A ±J spin glass on the honeycomb lattice, repeating every 32 sites

The infinite honeycomb lattice consists of the integer points (x, y) with x − y not divisible by 3, with metric R² = x² + xy + y². Spins σ = ±1 have H = −Σ J σσ′, with bonds on the pairs at R² = 1. The couplings have periods (4,4) and (−4,8). A cell's sites are a (1,0), b (0,1), c (2,1), d (0,2), e (1,2), f (3,2), g (−1,3), h (1,3), i (2,3), j (4,3), k (−1,4), l (0,4), m (2,4), n (3,4), o (−2,5), p (0,5), q (1,5), r (3,5), s (−2,6), t (−1,6), u (1,6), v (2,6), w (−3,7), x (−1,7), y (0,7), z (2,7), A (−2,8), B (0,8), C (1,8), D (−1,9), F (1,9), G (0,10). Two letters name a bond, which may cross into the next cell. Unless listed, J = 1.

Sample 1: J = −1 on bd, ce, dg, fi, fD, fG, hi, jn, jw, ko, mn, oF, pq, tx, uv, uy, xy, CF, FG.
Sample 2: J = −1 on aA, bd, cA, cD, de, eh, fG, jw, pt, vz, BC.
Sample 3: J = −1 on br, ce, fG, gz, hi, hl, os, sw, uv, xy.
Sample 4: J = −1 on cA, dg, fi, fG, gk, hl, kl, os, oF, qu, tx, vz, zC, CF.

Bound each sample's ground-state energy per cell, E₀, over all configurations of the infinite lattice.

Per cell, E = −S + 2W, where S is the sum of the strengths |J|, and W is that sum over the broken (positive) terms. A loop with a negative product of J is frustrated: it must break a bond. If such loops are weighted so that those through each term add to at most its strength, their total weight is at most W. Those tried here repeat no letter, and loops must close in the infinite lattice.

Sample 1 has S = 48. Its shortest candidates have 6 terms (awstxA, cAxyBD, dehlkg, gkoFCz, jwsoFG, klptso), and the best weights give W ≥ 3.
The certificate puts weight 1 on cAxyBD, dehlkg, jwsoFG. So E₀ ≥ −48 + 2·3 = −42.
Setting σ = +1 only on a, b, c, g, i, j, m, o, q, u, x, F, and reversing all spins with each step of (4,4) or (−4,8), breaks gk, os, xA, so W = 3 and E₀ = −42.

Sample 2 has S = 48. Its shortest candidates have 6 terms (abrnjw, awstxA, fimnjG, jwsoFG, klptso, pquyxt), and the best weights give W ≥ 3.
The certificate puts weight 1/2 on awstxA, abrnjw, fimnjG, jwsoFG, klptso, pquyxt. So E₀ ≥ −48 + 2·3 = −42.
Setting σ = −1 only on a, b, c, e, j, w, z, C, F, G, and reversing all spins with each step of (4,4), breaks jn, pt, sw, so W = 3 and E₀ = −42.

Sample 3 has S = 48. Its shortest candidates have 6 terms (abdecA, abrnjw, awstxA, cAxyBD, dehlkg, fDBCFG, fimnjG, gkoFCz, klptso, mnrvuq, pquyxt, uvzCBy), and the best weights give W ≥ 6.
The certificate puts weight 1/2 on awstxA, abdecA, abrnjw, cAxyBD, dehlkg, fDBCFG, fimnjG, gkoFCz, klptso, mnrvuq, pquyxt, uvzCBy. So E₀ ≥ −48 + 2·6 = −36.
Setting σ = +1 only on e, h, r, s, v, z breaks de, fG, nr, st, xy, zC, so W = 6 and E₀ = −36. A ground state can break terms with spare strength only at zero density, and here these are bd, br, ce, cD, dg, eh, fi, fD, gz, hi, hl, im, jw, jG, lp, mq, os, oF, pq, rv, sw, vz, FG.

Sample 4 has S = 48. Its shortest candidates have 6 terms (abdecA, awstxA, cAxyBD, cehifD, himqpl, mnrvuq), and the best weights give W ≥ 3.
The certificate puts weight 1 on awstxA, cehifD, mnrvuq. So E₀ ≥ −48 + 2·3 = −42.
Setting σ = +1 only on f, g, l, p, q, s, t, w, z, F, G, and reversing all spins with each step of (−4,8), breaks aA, cD, mq, so W = 3 and E₀ = −42.

All this took 0.5 s, with the cell's loops already listed.